Building the Kantorovich potential of five dipoles on 11 sites of a square lattice

A finite lattice model has five dipoles, at most one per site. The sites are A (0,0), B (1,0), C (2,0), D (3,0), E (4,0), F (0,1), G (1,1), H (2,1), J (3,1), K (3,2), L (4,2):

  A B C D E
  F G H J
        K L

The dipolar pair energy 200/r³ is rounded to w = 200, 71, 25, 18, 9, 7, 6, 4, 3, 3, 2 at squared distances r² = 1, 2, 4, 5, 8, 9, 10, 13, 16, 17, 20. The mean occupations are ρ = A 0.6, B 0.8, C 0.6, D 0.4, E 0.2, F 0.6, G 0.6, H 0.4, J 0.4, K 0.2, L 0.2. A plan is a mixture of configurations (lists of occupied sites) with these means, and V is the least mean repulsion of any plan. No quantum state with these occupations has less.

The pair energies are
    B   C   D   E   F   G   H   J   K   L
A 200  25   7   3 200  71  18   6   4   2
B     200  25   7  71 200  71  18   9   4
C         200  25  18  71 200  71  18   9
D             200   6  18  71 200  25  18
E                   3   6  18  71  18  25
F                     200  25   7   6   3
G                         200  25  18   6
H                             200  71  18
J                                 200  71
K                                     200

Given any potential u on the sites, call a configuration's repulsion minus its sum of u its net energy. If c is the lowest of the 462 net energies, averaging gives V ≥ c + Σ u_i ρ_i. Start from the Hartree potential Σ_{j≠i} w_ij ρ_j, rounded: u = A 352, B 452, C 427, D 316, E 152, F 325, G 468, H 452, J 308, K 197, L 103. The lowest is BDFHK, with c = 380 − 452 − 316 − 325 − 452 − 197 = −1362, so V ≥ −1362 + 1825.6 = 463.6.

If every lowest configuration has at most k dipoles in a set S, but ρ(S) > k, raising u on S by δ gains δ(ρ(S) − k), until a fuller configuration ties. Each step scans many sets for an S with a large gain. It lists the configurations that are lowest, then one that ties with them soonest and its present net energy.
1. S = ABCF has ρ = 2.6 but gets 2 from BDFHK. ABCFJ has 4 there, at 816 − 352 − 452 − 427 − 325 − 308 = −1048, so δ = 314/2 = 157. Now u = (509, 609, 584, 316, 152, 482, 468, 452, 308, 197, 103), c = −1676, V ≥ 557.8.
2. S = BG has ρ = 1.4 but gets 1 from ABCFJ, BDFHK. ABCGJ has 2 there, at 887 − 509 − 609 − 584 − 468 − 308 = −1591, so δ = 85. Now u = (509, 694, 584, 316, 152, 482, 553, 452, 308, 197, 103), c = −1761, V ≥ 591.8.
3. S = EFGL has ρ = 1.6 but gets 1 from ABCFJ, ABCGJ, BDFHK. ACFGJ has 2 there, at 694 − 509 − 584 − 482 − 553 − 308 = −1742, so δ = 19. Now u = (509, 694, 584, 316, 171, 501, 572, 452, 308, 197, 122), c = −1780, V ≥ 603.2.
4. S = EL has ρ = 0.4 but gets none from ABCFJ, ABCGJ, ACFGJ, BDFHK. ACEGK has 1 there, at 259 − 509 − 584 − 171 − 572 − 197 = −1774, so δ = 6. Now u = (509, 694, 584, 316, 177, 501, 572, 452, 308, 197, 128), c = −1780, V ≥ 605.6.
5. S = BEFG has ρ = 2.2 but gets 2 from ABCFJ, ABCGJ, ACEGK, ACFGJ, BDFHK. BCEFK has 3 there, at 375 − 694 − 584 − 177 − 501 − 197 = −1778, so δ = 2. Now u = (509, 696, 584, 316, 179, 503, 574, 452, 308, 197, 128), c = −1784, V ≥ 606.
6. S = ABDEFG has ρ = 3.2 but gets 3 from ABCFJ, ABCGJ, ACEGK, ACFGJ, BCEFK, BCFGJ, BDFHK. ABDFH has 4 there, at 694 − 509 − 696 − 316 − 503 − 452 = −1782, so δ = 2. Now u = (511, 698, 584, 318, 181, 505, 576, 452, 308, 197, 128), c = −1790, V ≥ 606.4.
7. S = L has ρ = 0.2 but gets none from ABCFJ, ABCGJ, ABDFH, ACEGK, ACFGJ, BCEFK, BCFGJ, BDFHK. BDFHL has 1 there, at 312 − 698 − 318 − 505 − 452 − 128 = −1789, so δ = 1. Now u = (511, 698, 584, 318, 181, 505, 576, 452, 308, 197, 129), c = −1790, V ≥ 606.6.

The lowest configurations can now be mixed into ρ, and such a plan attains the bound:
probability | configuration | repulsion | sum of u
0.2 | ABCGJ | 200 + 25 + 71 + 6 + 200 + 200 + 18 + 71 + 71 + 25 = 887 | 2677
0.2 | ABDFH | 200 + 7 + 200 + 18 + 25 + 71 + 71 + 6 + 71 + 25 = 694 | 2484
0.2 | ACEGK | 25 + 3 + 71 + 4 + 25 + 71 + 18 + 6 + 18 + 18 = 259 | 2049
0.2 | BCFGJ | 200 + 71 + 200 + 18 + 18 + 71 + 71 + 200 + 7 + 25 = 881 | 2671
0.2 | BDFHL | 25 + 71 + 71 + 4 + 6 + 71 + 18 + 25 + 3 + 18 = 312 | 2102
Hence V = 0.2·887 + 0.2·694 + 0.2·259 + 0.2·881 + 0.2·312 = 606.6, which is 306.48 below the mean field, Σ_{i<j} w_ij ρ_i ρ_j = 913.08. Relative to that 306.48, the gap was 47% initially, 4.8% after step 2, 0.33% after step 4 and 0.065% after step 6.